20 free fermions in a polyomino of 14 squares

· A B C ·
· D E F ·
G H I J K
· L M N ·

A to N are unit squares. Spinless fermions fill the lowest 20 levels λₙ of the continuum −∇² in their union, which has hard walls. Bound each level and the total energy. Is Weyl's two-term formula a bound?

Bounds are rounded outwards (lower ones down, upper ones up). Gaps and percentages come from the printed numbers.

With area 14, the Li–Yau bound on the sum is 2π×20²/14 ≥ 179.5. Cutting the region into rectangles, and freeing each side that isn't entirely wall, lowers every level. A rectangle's levels are π² times the sum of (half-waves/length)² along x and y:

piece | size | hard on | levels/π²
ABCDEF | 3×2 | left, right, top | (1/3)² + (1/4)² = 25/144; (2/3)² + (1/4)² = 73/144; (1/3)² + (3/4)² = 97/144; (2/3)² + (3/4)² = 145/144; 1 + (1/4)² = 17/16; 1 + (3/4)² = 25/16; (1/3)² + (5/4)² = 241/144; (4/3)² + (1/4)² = 265/144; too high: (2/3)² + (5/4)² = 289/144
G | 1×1 | left, bottom, top | (1/2)² + 1 = 5/4; too high: (3/2)² + 1 = 13/4
HIJLMN | 3×2 | bottom | 0 + (1/4)² = 1/16; (1/3)² + (1/4)² = 25/144; (2/3)² + (1/4)² = 73/144; 0 + (3/4)² = 9/16; (1/3)² + (3/4)² = 97/144; (2/3)² + (3/4)² = 145/144; 1 + (1/4)² = 17/16; 0 + (5/4)² = 25/16; 1 + (3/4)² = 25/16; (1/3)² + (5/4)² = 241/144; (4/3)² + (1/4)² = 265/144; too high: (2/3)² + (5/4)² = 289/144
K | 1×1 | right, bottom, top | (1/2)² + 1 = 5/4; too high: (3/2)² + 1 = 13/4

Hard partitions raise every level:

piece | size | levels/π²
ABCDEFHIJLMN | 3×4 | (1/3)² + (1/4)² = 25/144; (1/3)² + (1/2)² = 13/36; (2/3)² + (1/4)² = 73/144; (1/3)² + (3/4)² = 97/144; (2/3)² + (1/2)² = 25/36; (2/3)² + (3/4)² = 145/144; 1 + (1/4)² = 17/16; (1/3)² + 1 = 10/9; 1 + (1/2)² = 5/4; (2/3)² + 1 = 13/9; 1 + (3/4)² = 25/16; (1/3)² + (5/4)² = 241/144; (4/3)² + (1/4)² = 265/144; 1 + 1 = 2; (2/3)² + (5/4)² = 289/144; (4/3)² + (1/2)² = 73/36; (4/3)² + (3/4)² = 337/144; (1/3)² + (3/2)² = 85/36; too high: 1 + (5/4)² = 41/16
G, K | 1×1 | 1 + 1 = 2; too high: 1 + 2² = 5

Crouzeix–Raviart levels μₙ on triangles of diameter at most h give 1/λₙ ≤ 1/μₙ + (0.1893h)² (Liu). This proves λ₂₅ ≥ 28.4, which lets the Lehmann–Goerisch method turn 24 piecewise polynomial Ritz functions into lower bounds. Level by level, there are four lower bounds and two upper ones:

n | ≥ cut | ≥ enclosing 5×4 box | ≥ Liu | ≥ Lehmann | ≤ Ritz | ≤ partitioned
1 | 0.61 | 1.01 | 1.60 | 1.6107 | 1.6108 | 1.72
2 | 1.71 | 2.19 | 3.48 | 3.5010 | 3.5012 | 3.57
3 | 1.71 | 2.86 | 4.44 | 4.4921 | 4.4922 | 5.01
4 | 5.00 | 4.04 | 6.55 | 6.6069 | 6.6070 | 6.65
5 | 5.00 | 4.16 | 6.56 | 6.6088 | 6.6090 | 6.86
6 | 5.55 | 5.94 | 8.57 | 8.7146 | 8.7148 | 9.94
7 | 6.64 | 6.02 | 9.65 | 9.7620 | 9.7621 | 10.49
8 | 6.64 | 6.93 | 10.83 | 10.9291 | 10.9292 | 10.97
9 | 9.93 | 7.13 | 11.69 | 11.8264 | 11.8265 | 12.34
10 | 9.93 | 8.78 | 12.08 | 12.2782 | 12.2784 | 14.26
11 | 10.48 | 9.10 | 14.44 | 14.6718 | 14.6720 | 15.43
12 | 10.48 | 10.26 | 14.53 | 14.7555 | 14.7557 | 16.52
13 | 12.33 | 10.48 | 15.51 | 15.7598 | 15.7600 | 18.17
14 | 12.33 | 11.44 | 16.30 | 16.5087 | 16.5091 | 19.74
15 | 15.42 | 11.86 | 18.27 | 18.5534 | 18.5538 | 19.74
16 | 15.42 | 12.33 | 19.21 | 19.5859 | 19.5866 | 19.74
17 | 15.42 | 13.42 | 19.35 | 19.7391 | 19.7393 | 19.81
18 | 16.51 | 14.82 | 19.57 | 19.9142 | 19.9150 | 20.02
19 | 16.51 | 15.42 | 22.11 | 22.6240 | 22.6255 | 23.10
20 | 18.16 | 15.81 | 22.86 | 23.2473 | 23.2536 | 23.31

Below, bracketing sums the cut and partitioned columns, and the finer Liu row and the last row sum theirs. The other rows are separate runs. Rows with a polynomial degree use Lehmann–Goerisch and Ritz, on meshes that are plain or graded towards the re-entrant corners. Liu's totals are compared with the last upper bound.

method | size | total ≥ | total ≤ | gap/upper | time
bracketing | 4 and 3 pieces | 195 | 278 | 30% | –
Liu, h = 0.50 | 318 edges | 210.8 | – | 19% | 40 ms
Liu, h = 0.13 | 5304 edges | 257.6 | – | 1.6% | 1.0 s
degree 2 | 95 functions | no bound, as Ritz value 24 is 31.15 | 286.1 | – | 7 ms
degree 3 | 226 functions | 256.0 | 263.5 | 2.8% | 20 ms
degree 3, graded | 634 functions | 258.4 | 262.8 | 1.7% | 50 ms
degree 5, graded | 2976 functions | 261.689 | 261.702 | 0.0050% | 0.2 s

With perimeter 18, Weyl's (14λ − 18√λ)/(4π) = n − 1/2 gives 2.47, 3.88, 5.17, 6.39, 7.58, 8.74, 9.87, 11.0, 12.1, 13.2, 14.3, 15.4, 16.4, 17.5, 18.6, 19.6, 20.7, 21.7, 22.7, 23.8. It is over 0.6% too high for n = 1, 2, 3, 5, 7, 8, 9, 10, 12, 13, 14, 17, 18 and 20 and over 0.6% too low for n = 4 and 11, so it bounds the levels from neither side. Its total is 271.